Lehmann's bounds on two ³Σ⁺ levels of He₃⁴⁺ (line with spacings R and 2R, R = 1.25 bohr)

Two electrons move in the continuum around fixed nuclei: He(1), He(2) and He(3) lie on a line in that order, with spacings R and 2R, where R = 1.25. In atomic units Ĥ = h₁ + h₂ + 1/r₁₂, with h = −∇²/2 − 2/r_He(1) − 2/r_He(2) − 2/r_He(3). Energies omit the nuclear repulsion, 4/1.25 + 4/2.5 + 4/3.75 ≈ 5.867. The point group is C∞v, of whose rotations about the z axis only multiples of 45° are used to sort the states. In the sector ³Σ⁺ (totally symmetric), the levels are E₀ ≤ E₁ ≤ …, with each multiplet counted once. Enclose the lowest few together.

Energy bounds are rounded outwards (lower ones and ρ down, upper ones up), and certified gaps are rounded up. The height above E₀ and its percentage come from the printed bounds.

The states of h below −1.16 are counted by the eigenvalues above 1 of its Birman–Schwinger kernel. Expanding that in 1518 Sturmians, with a bound on the rest, shows that eigenvalue number 18 is at most 0.973, so there are only 17: 7×σ + 4×π + δ. Gaussian orbitals |i⟩ approximate those, and 5×σ + 3×π + δ more allow for correlation. Bounds on their residuals prove h ≥ Σ eᵢ|i⟩⟨i| − 1.16(1 − P), where P projects on all 30. These are the main ones used below, with their radius about the centre of charge, their mean inverse distance from each kind of centre (which shows where they sit) and their e:

orbital | √⟨r²⟩ | ⟨1/r_He(1)⟩ | ⟨1/r_He(2)⟩ | ⟨1/r_He(3)⟩ | e
1σ | 1.25 | 1.36 | 1.67 | 0.34 | −4.648
2σ | 1.69 | 1.24 | 1.04 | 0.72 | −3.500
3σ | 2.05 | 0.63 | 0.70 | 1.60 | −3.300
4σ | 2.1 | 0.49 | 0.74 | 0.57 | −2.009
5σ | 2.4 | 0.61 | 0.55 | 0.48 | −1.660
6σ | 3.2 | 0.53 | 0.44 | 0.34 | −1.512
7σ | 3.5 | 0.34 | 0.38 | 0.50 | −1.371

Without repulsion a configuration has its bare energy, the sum of its e. A state with an electron outside P is only known to lie above −4.648 − 1.16 = −5.808, a ceiling on every bound from these orbitals. Bazley's projection restores part of the repulsion: by Cauchy–Schwarz, 1/r₁₂ is at least the operator that is (Q r₁₂ Q)⁻¹ on a set Q of configurations and 0 elsewhere, so that replacement lowers every level.

Alone in Q, a configuration is lifted by 1/⟨r₁₂⟩, which is less than its true ⟨1/r₁₂⟩, while the others stay at their bare energies. The lowest few are:

sector | configuration | bare | ⟨r₁₂⟩ | bare + 1/⟨r₁₂⟩ | ⟨1/r₁₂⟩
³Σ⁺ | 1σ 2σ | −4.648 − 3.500 = −8.148 | 1.961 | −7.64 | 0.620
³Σ⁺ | 1σ 3σ | −4.648 − 3.300 = −7.948 | 2.654 | −7.57 | 0.454
³Σ⁺ | 2σ 3σ | −3.500 − 3.300 = −6.800 | 3.207 | −6.49 | 0.354
³Σ⁺ | 1σ 4σ | −4.648 − 2.009 = −6.657 | 2.309 | −6.22 | 0.511
³Σ⁺ | 1σ 5σ | −4.648 − 1.660 = −6.308 | 2.413 | −5.89 | 0.508
³Σ⁺ | 1σ 6σ | −4.648 − 1.512 = −6.160 | 2.924 | −5.82 | 0.412
³Σ⁺ | 1σ 7σ | −4.648 − 1.371 = −6.019 | 3.753 | −5.75 | 0.332

That projection supplies a ρ ≤ Eₙ. Take the lowest n Ritz functions ψ of K correlated Gaussians, with upper bounds λ and residuals r = (Ĥ − λ)ψ. If their matrix of (Ĥ − x)(Ĥ − ρ) has k negative eigenvalues, then at least k levels lie between x and ρ, so Eₙ₋ₖ > x. That is Lehmann's bound. Even with half its kinetic energy, h is certified to stay above −7.3. So with T the electrons' kinetic energy and any s > 0, Ĥ + c ≥ (T + s)/2 for c = 14.6 + s/2. Dividing the product by Ĥ + c gives a weighted bound, in which (ρ + c)μ takes the place of ‖r‖² when x is near λ, for a certified μ ≥ 2⟨r|(T + s)⁻¹|r⟩. For comparison, "one by one" estimates the gap from applying that to single functions from the top down, each taking as its ρ the better of the result for the level above and Bazley's bound on it.

³Σ⁺ has 12·11/2 (σ⊗σ) + 7·6/2 (π⊗π) + 2·1/2 (δ⊗δ) = 88 configurations. With Q made from the lowest orbitals:

orbitals | size of Q | E₀ ≥ | E₁ ≥ | E₂ ≥
2 | 1 | −7.948 | −7.638 | −6.800
3 | 3 | −7.693 | −7.436 | −6.657
8 | 7 | −7.690 | −7.424 | −6.468
12 | 16 | −7.686 | −7.415 | −6.460
17 | 27 | −7.686 | −7.412 | −6.458
23 | 47 | −7.684 | −7.404 | −6.455
30 | 88 | −7.681 | −7.382 | −6.451

Take n = 2, ρ = −6.451, s = 5 and c = 17.1. In brackets is each Ritz value's gap to its weighted lower bound, with both rounded outwards:

K | λ₀ | λ₁ | seconds
8 | −7.525 (2.112) | −7.246 (1.997) | 0.4
16 | −7.633 (0.707) | −7.327 (0.711) | 0.9
32 | −7.667 (0.136) | −7.356 (0.206) | 1.9
64 | −7.6741 (0.0232) | −7.363 (0.025) | 4.6
128 | −7.6751 (0.0021) | −7.3646 (0.0030) | 14
256 | −7.67524 (0.00020) | −7.36475 (0.00035) | 46

At K = 256, the certified gaps compare with the estimates from the matrix's diagonal alone:

level | ‖r‖²/(ρ − λ) | unweighted gap | μ(ρ + c)/(ρ − λ) | weighted gap | one by one
E₀ | 0.312/1.22424 ≈ 0.25 | 0.26 | 2.27×10⁻⁵·10.649/1.22424 ≈ 0.00020 | 0.00020 | 0.00071
E₁ | 0.308/0.91375 ≈ 0.34 | 0.34 | 2.94×10⁻⁵·10.649/0.91375 ≈ 0.00034 | 0.00035 | 0.00034

level | leading configurations (uncertified) | best enclosure | height above E₀
E₀ | 1σ 2σ 55%, 1σ 3σ 43% | [−7.67544, −7.67524] | —
E₁ | 1σ 3σ 55%, 1σ 2σ 43% | [−7.36510, −7.36475] | [0.31014, 0.31069] (±0.089%)